Building a superpotential for the exponential-cosine screened Coulomb potential, one function at a time

In the continuum in three dimensions, H = −½∇² + V(r) in atomic units, with V(r) = −e^(−0.02r) cos(0.02r)/r. Bound the lowest level E with ℓ = 0 and with ℓ = 1 by factorizing H. Errors are relative to the binding energy.

Bounds are rounded outwards (lower ones down, upper ones up). Errors come from the printed numbers, unless stated otherwise; those marked "under" are worst cases, rounded up.

For ℓ = 0 and any φ(r), let A = d/dr − 1/r + φ. On reduced radial functions H = ½A†A + L, where L = V + ½(φ′ + 2φ/r − φ²), so E ≥ inf L (Barta), as A†A ≥ 0. If the solution of Au = 0 has a finite norm and energy, it gives the upper bound ⟨L⟩. Maximizing inf L is a convex problem. Of 27 candidate terms, each step adds the one that does best and can be rounded and proved in interval arithmetic, with near ties going to the shorter formula. A few of the others, picked by rank, are compared with it, using unrounded and uncertified optima. The tables give each step's bounds, L at a few radii, and the time to round and prove the lower bound. Errors are measured from the middle of the node count's interval.

1. Alone, a constant leaves an error of 4.2%. Using 1/(5 + r) instead would make it 4.2 times as large, and using e^(−0.2r) instead would make it 5.0 times as large. With φ = 1, L = 1/r − 0.5 − cos(0.02r)e^(−0.02r)/r ≥ −0.5, tightest at r = ∞. Here u = r exp(−r).
2. Adding 1/(5 + r) removes 92% of the error. That gain would be 99% as large with e^(−0.2r), 54% with 1/r and under 1% with r e^(−r). With φ = 0.981 + 0.11/(5 + r), L = 0.981/r − 0.4811805 − cos(0.02r)e^(−0.02r)/r + 0.11/(r(5 + r)) − 0.10791/(5 + r) − 0.06105/(5 + r)² ≥ −0.4817, tightest at r ≈ 0.82. Here u = r (5 + r)^(−0.11) exp(−0.981r).
3. Adding r/(25 + r²) removes 95% of the error. That gain would be 99% as large with r e^(−0.2r), 87% with r/√(4 + r²) and under 1% with 1/r. With φ = 0.9798 + 0.103/(5 + r) + 0.079r/(25 + r²), L = 0.9798/r − 0.48000402 − cos(0.02r)e^(−0.02r)/r + 0.103/(r(5 + r)) − 0.1009194/(5 + r) + 0.1185/(25 + r²) − 0.0774042r/(25 + r²) − 0.0568045/(5 + r)² − 0.008137r/((5 + r)(25 + r²)) − 0.0821205r²/(25 + r²)² ≥ −0.480089, tightest at r ≈ 0.59 and 2.5.
4. Adding r e^(−r²) removes 60% of the error. That gain would be 99% as large with r/(1 + r²). With φ = 0.9798 + 0.1014/(5 + r) + 0.0813r/(25 + r²) + 0.00038r e^(−r²), φ′ = −0.1014/(5 + r)² − 0.0813(5 + r)(r − 5)/(25 + r²)² + 0.00038(1 − 2r²)e^(−r²) and L ≥ −0.48004, tightest at r ≈ 0.95 and 2.6.

A validated node count gives −0.480007803 < E < −0.480007802.
step | lower | error | upper | error | L(0.2) | L(0.66) | L(1.3) | L(2.4) | L(5) | time
1 | −0.5 | 4.2% | −0.4800078023 | under 2×10⁻⁷% | −0.480 | −0.480 | −0.480 | −0.480 | −0.480 | 4 ms
2 | −0.4817 | 0.35% | −0.4800040 | 0.00079% | −0.4734 | −0.4815 | −0.4810 | −0.4786 | −0.4742 | 30 ms
3 | −0.480089 | 0.017% | −0.480007772 | 6.4×10⁻⁶% | −0.479378 | −0.480084 | −0.480009 | −0.480084 | −0.47898 | 60 ms
4 | −0.48004 | 0.0067% | −0.480007774 | 5.9×10⁻⁶% | −0.479999 | −0.480031 | −0.480023 | −0.480032 | −0.479028 | 0.1 s

Refitting without one term multiplies the final unrounded error by 50 (a constant), 660 (1/(5 + r)), 37 (r/(25 + r²)) and 2.5 (r e^(−r²)).

For ℓ = 1, L = V + ½(φ′ + 4φ/r − φ²).

1. Alone, 1/(20 + r) leaves an error of 10%. Using e^(−0.05r) instead would make it 1.2 times as large, and using a constant instead would make it 1.9 times as large. With φ = 12/(20 + r), L = −cos(0.02r)e^(−0.02r)/r + 24/(r(20 + r)) − 78/(20 + r)² ≥ −0.116, tightest at r ≈ 3.8. Here u = r² (20 + r)⁻¹².
2. Adding r/(400 + r²) removes 97% of the error. That gain would be 99.7% as large with r e^(−0.0025r²). With φ = 10.2/(20 + r) + 7.826r/(400 + r²), L = −cos(0.02r)e^(−0.02r)/r + 20.4/(r(20 + r)) + 19.565/(400 + r²) − 57.12/(20 + r)² − 79.8252r/((20 + r)(400 + r²)) − 38.449138r²/(400 + r²)² ≥ −0.10538, tightest at r ≈ 2.9 and 8.5. Here u = r² (20 + r)^(−10.2) (400 + r²)^(−3.913).
3. Adding a constant removes 89% of the error. That gain would be 72% as large with r/(1 + r²). With φ = 0.86/(20 + r) + 0.62r/(400 + r²) + 0.4581, L = 0.9162/r − 0.104927805 − cos(0.02r)e^(−0.02r)/r + 1.72/(r(20 + r)) − 0.393966/(20 + r) + 1.55/(400 + r²) − 0.284022r/(400 + r²) − 0.7998/(20 + r)² − 0.5332r/((20 + r)(400 + r²)) − 0.8122r²/(400 + r²)² ≥ −0.105107, tightest at r ≈ 3.3.

A validated node count gives −0.105074639 < E < −0.105074638.
step | lower | error | upper | error | L(1) | L(2.8) | L(4.7) | L(7.3) | L(10) | time
1 | −0.116 | 10% | −0.1035 | 1.5% | −0.014 | −0.111 | −0.114 | −0.101 | −0.087 | 10 ms
2 | −0.10538 | 0.29% | −0.1050728 | 0.0017% | −0.09903 | −0.10537 | −0.10512 | −0.10530 | −0.10517 | 30 ms
3 | −0.105107 | 0.031% | −0.105074623 | 0.000015% | −0.104311 | −0.105100 | −0.105090 | −0.105093 | −0.105097 | 50 ms

At step 2 the dual optimum (uncertified), the lowest-energy distribution that these terms can't rule out, puts probabilities 0.62 and 0.38 at r ≈ 3.03 and 8.33. Its ⟨r⟩ ≈ 5.04 and ⟨V⟩ ≈ −0.230 compare with the true 5.00 and −0.230.

These factorizations alone put the excitation energy between 0.374900 and 0.374966.